Thermal correlation of the spin-½ XY ferromagnet on the dual bow-tie lattice with two types of bond at T = 10

The infinite dual bow-tie lattice has sites A, B and C in each cell (x,y). With a bare letter meaning cell 0, the bonds of type 1 are the translates of A–B, A–C(0,−1) and B–C; those of type 2 are the translates of A–B(1,0) and B–C(−1,0). Each site has Pauli matrices X, Y, Z, and H is the sum of −XᵢXⱼ − YᵢYⱼ over bonds of type 1 and −2 XᵢXⱼ − 2 YᵢYⱼ over bonds of type 2. Bound ⟨X₁X₂⟩, where spin 1 is on A and spin 2 is on B(1,0), in any equilibrium state at temperature T = 10 that has all of H's symmetries.

Bounds are rounded outwards (lower ones down, upper ones up), unless marked "about". Gaps come from the printed numbers.

In equilibrium no local operator a can lower the free energy, which gives the energy–entropy balance ⟨a†[H,a]⟩/T ≥ ⟨a†a⟩ ln(⟨a†a⟩/⟨aa†⟩). The right side is convex, and so at least its tangent (1 + t)⟨a†a⟩ − c⟨aa†⟩ whenever c ≥ eᵗ.

Number the nearby sites 3 = B, 4 = C(0,−1), 5 = A(1,0), 6 = C(1,0), 7 = C. Then [H, X₁] = 2iZ₁Y₃ + 2iZ₁Y₄ + 4iZ₁Y₂ and [H, Z₁] = 2iY₁X₃ − 2iX₁Y₃ + 2iY₁X₄ − 2iX₁Y₄ + 4iY₁X₂ − 4iX₁Y₂, and so on. Symmetry, with complex conjugation, reduces the averages needed below to m₁ = ⟨X₁X₂⟩, m₂ = ⟨Z₁Z₂⟩, m₃ = ⟨X₁X₃⟩, m₄ = ⟨X₁X₄⟩, m₅ = ⟨X₁X₅⟩, m₆ = ⟨X₁X₆⟩, m₇ = ⟨X₁X₇⟩, m₈ = ⟨X₂X₃⟩ and m₉ = ⟨X₂X₄⟩. Each inequality is scaled to whole numbers.

For a lower bound:
a = X₂ + X₁ − iY₁Z₂ − iZ₁Y₂ has ⟨a†a⟩ = 4 + 4m₂, ⟨aa†⟩ = 4 + 8m₁ − 4m₂ and ⟨a†[H,a]⟩ = −16 + 16m₁ − 16m₂ + 24m₃ + 8m₄, and with t = 1/4, c = 9/7 gives −51 + 416m₁ − 411m₂ + 84m₃ + 28m₄ ≥ 0.
a = Z₂ − iX₁Y₂ + iY₁X₂ − Z₁ has ⟨a†a⟩ = 4 − 8m₁ − 4m₂, ⟨aa†⟩ = 4 + 8m₁ − 4m₂ and ⟨a†[H,a]⟩ = −32 + 80m₁ + 32m₂ + 24m₃ + 8m₄ − 8m₅ − 8m₆ − 16m₇ − 8m₈ − 8m₉, and with t = 1/2, c = 5/3 gives −19 + 250m₁ + 19m₂ + 18m₃ + 6m₄ − 6m₅ − 6m₆ − 12m₇ − 6m₈ − 6m₉ ≥ 0.
Added with weights 1, 19, these make −412 + 5166m₁ − 50m₂ + 426m₃ + 142m₄ − 114m₅ − 114m₆ − 228m₇ − 114m₈ − 114m₉ ≥ 0. As no m exceeds 1 in size, m₁ ≥ −445/2583, about −0.172.

For an upper bound:
a = X₂ + X₁ + iY₁Z₂ + iZ₁Y₂ has ⟨a†a⟩ = 4 + 8m₁ − 4m₂, ⟨aa†⟩ = 4 + 4m₂ and ⟨a†[H,a]⟩ = 16 + 48m₁ − 16m₂ + 24m₃ + 8m₄ + 8m₅ + 8m₆ + 16m₇ + 8m₈ + 8m₉, and with t = 1, c = 11/4 gives 23 − 56m₁ + 87m₂ + 12m₃ + 4m₄ + 4m₅ + 4m₆ + 8m₇ + 4m₈ + 4m₉ ≥ 0.
a = Z₂ + iX₁Y₂ − iY₁X₂ − Z₁ has ⟨a†a⟩ = 4 + 8m₁ − 4m₂, ⟨aa†⟩ = 4 − 8m₁ − 4m₂ and ⟨a†[H,a]⟩ = 32 + 80m₁ − 32m₂ + 24m₃ + 8m₄ + 8m₅ + 8m₆ + 16m₇ + 8m₈ + 8m₉, and with t = 3/2, c = 9/2 gives 14 − 60m₁ − 14m₂ + 3m₃ + m₄ + m₅ + m₆ + 2m₇ + m₈ + m₉ ≥ 0.
Added with weights 1, 6, these make 107 − 416m₁ + 3m₂ + 30m₃ + 10m₄ + 10m₅ + 10m₆ + 20m₇ + 10m₈ + 10m₉ ≥ 0. As no m exceeds 1 in size, m₁ ≤ 105/208, about 0.505.

Imposing this for every a on k connected sites, at 12 equally spaced t up to ±1.1, with stationarity and positive density matrices on k + 1 sites, is a semidefinite program. Gaps are relative to a 14-site cluster's uncertified 0.19.
k | shapes of k sites | unknown averages | m₁ ≥ | m₁ ≤ | gap | time
1 | 2 | 6 | −0.504 | 1.000 | 792% | 0.2 s
2 | 3 | 18 | 0.095 | 0.304 | 110% | 0.4 s
3 | 7 | 214 | 0.141 | 0.248 | 56% | 6 s

At k = 3, the range is [−0.708, 0.708] without the balance inequalities, [0.132, 0.661] with only the negative t, [0.113, 0.249] with only the positive t, and [0.139, 0.257] with four t up to ±0.9. Leaving out stationarity changes neither end by as much as 0.001. At other temperatures, with the t spaced to suit, it is [0.047, 0.053] at T = 40, [0.087, 0.111] at T = 20, [0.178, 0.519] at T = 5 and [0.184, 0.677] at T = 5/2.